Local energies for the spin-1/2 XXZ model on a graph of six sites and eight bonds

The bonds ⟨ij⟩ are 1–2, 1–3, 2–3, 2–4, 3–4, 4–5, 4–6, 5–6. H = Σ J [Δ SᵢᶻSⱼᶻ − SᵢˣSⱼˣ − SᵢʸSⱼʸ], in the sector whose total Sᶻ is N below its maximum. Enclose the lowest eigenvalue E₀ for
  (a) N = 3; J = 4; Δ = −1/2
  (b) N = 3; J = 8 on 2–3, 16 on 5–6 and 4 elsewhere; Δ = 0
  (c) N = 3; J = 4; Δ = 1/2
  (d) N = 3; J = 4 on 1–2, 1–3, 4–5, 4–6 and 8 elsewhere; Δ = −2

Bounds are rounded outwards (lower ones down, upper ones up). Percentages come from the rounded numbers as printed.

(a) No off-diagonal element is positive, so by Perron–Frobenius some ground state is nonnegative and has every symmetry. Up to the site permutations (2 3) and (5 6), and flipping all spins, the amplitudes (with their weights) are ψ₁ on ↓↓↓↑↑↑ (2), ψ₂ on ↓↓↑↓↑↑ (4), ψ₃ on ↓↓↑↑↓↑ (8), ψ₄ on ↓↑↑↓↓↑ (4), ψ₅ on ↓↑↑↑↓↓ (2). The weight w counts the configurations that share an amplitude. H is symmetric for the squared norm Σ wψ², and ⟨H⟩ = Σ wψ(Hψ)/Σ wψ². On the amplitudes, H acts as
  (Hψ)₁ = −2ψ₁ − 4ψ₂
  (Hψ)₂ = −2ψ₁ − ψ₂ − 4ψ₃ − 2ψ₅
  (Hψ)₃ = −2ψ₂ − 3ψ₃ − 4ψ₄
  (Hψ)₄ = −8ψ₃ − 2ψ₅
  (Hψ)₅ = −4ψ₂ − 4ψ₄
The row sums are −6, −9, −9, −10, −8, so E₀ ≥ −10 (Gershgorin).

For any positive ψ, the lowest level is a weighted average of the entry-by-entry ratios Hψ/ψ, as the overlap of ψ with that nonnegative ground state shows. So the least ratio is a lower bound (Barta), while ⟨H⟩ is an upper bound. ψ = (7, 12, 14, 15, 12) gives Hψ = (−62, −106, −126, −136, −108), with ratios of about −8.86, −8.83, −9, −9.07, −9. The least gives E₀ ≥ −136/15 ≥ −9.0667, and ⟨H⟩ = (−868 − 5088 − 14112 − 8160 − 2592)/(98 + 576 + 1568 + 900 + 288) = −3082/343 ≤ −8.9854.

ψ = (18, 31, 37, 40, 32) gives Hψ = (−160, −279, −333, −360, −284), with ratios of about −8.89, −9, −9, −9, −8.875. The least gives E₀ ≥ −9, and ⟨H⟩ = (−5760 − 34596 − 98568 − 57600 − 18176)/(648 + 3844 + 10952 + 6400 + 2048) ≤ −8.9862.

Hence −9 ≤ E₀ ≤ −8.9862, a gap of 0.20% of the trial energy's depth below the best unsymmetrized configuration (at −2). Numerically (uncertified) E₀ ≈ −8.9865, so the lower bound has 98% of the slack.

(b) Now
  (Hψ)₁ = −4ψ₂
  (Hψ)₂ = −2ψ₁ − 4ψ₂ − 4ψ₃ − 2ψ₅
  (Hψ)₃ = −2ψ₂ − 12ψ₃ − 4ψ₄
  (Hψ)₄ = −8ψ₃ − 8ψ₄ − 2ψ₅
  (Hψ)₅ = −4ψ₂ − 4ψ₄
The row sums are −4, −12, −18, −18, −8, so E₀ ≥ −18.

ψ = (1, 1, 2, 2, 1) gives Hψ = (−4, −16, −34, −34, −12), with ratios −4, −16, −17, −17, −12. The least gives E₀ ≥ −17, and ⟨H⟩ = (−8 − 64 − 544 − 272 − 24)/(2 + 4 + 32 + 16 + 2) = −114/7 ≤ −16.2857.

ψ = (2, 7, 18, 18, 6) gives Hψ = (−28, −116, −302, −300, −100), with ratios of about −14, −16.57, −16.78, −16.67, −16.67. The least gives E₀ ≥ −151/9 ≥ −16.7778, and ⟨H⟩ = (−112 − 3248 − 43488 − 21600 − 1200)/(8 + 196 + 2592 + 1296 + 72) = −5804/347 ≤ −16.7262.

Hence −16.7778 ≤ E₀ ≤ −16.7262, a gap of 0.31% of the trial energy's depth below the best unsymmetrized configuration (at 0). Numerically E₀ ≈ −16.7275, so the lower bound has 97% of the slack.

(c) Now
  (Hψ)₁ = 2ψ₁ − 4ψ₂
  (Hψ)₂ = −2ψ₁ − 3ψ₂ − 4ψ₃ − 2ψ₅
  (Hψ)₃ = −2ψ₂ − 5ψ₃ − 4ψ₄
  (Hψ)₄ = −8ψ₃ − 4ψ₄ − 2ψ₅
  (Hψ)₅ = −4ψ₂ − 4ψ₄
The row sums are −2, −11, −11, −14, −8, so E₀ ≥ −14.

ψ = (1, 3, 4, 5, 3) gives Hψ = (−10, −33, −46, −58, −32), with ratios of about −10, −11, −11.5, −11.6, −10.67. The least gives E₀ ≥ −58/5 = −11.6, and ⟨H⟩ = (−20 − 396 − 1472 − 1160 − 192)/(2 + 36 + 128 + 100 + 18) = −810/71 ≤ −11.4084.

ψ = (13, 42, 61, 77, 42) gives Hψ = (−142, −480, −697, −880, −476), with ratios of about −10.92, −11.43, −11.43, −11.43, −11.33. The least gives E₀ ≥ −80/7 ≥ −11.4286, and ⟨H⟩ = (−3692 − 80640 − 340136 − 271040 − 39984)/(338 + 7056 + 29768 + 23716 + 3528) ≤ −11.4196.

Hence −11.4286 ≤ E₀ ≤ −11.4196, a gap of 0.096% of the trial energy's depth below the best unsymmetrized configuration (at −2). Numerically E₀ ≈ −11.41976, so the lower bound has 98% of the slack.

(d) Now
  (Hψ)₁ = −8ψ₁ − 8ψ₂
  (Hψ)₂ = −4ψ₁ − 4ψ₃ − 2ψ₅
  (Hψ)₃ = −2ψ₂ − 6ψ₄
  (Hψ)₄ = −12ψ₃ + 8ψ₄ − 2ψ₅
  (Hψ)₅ = −4ψ₂ − 4ψ₄ − 8ψ₅
The row sums are −16, −10, −8, −6, −16, so E₀ ≥ −16.

ψ = (6, 3, 1, 1, 4) gives Hψ = (−72, −36, −12, −12, −48), and the ratios are all equal, so E₀ = −12.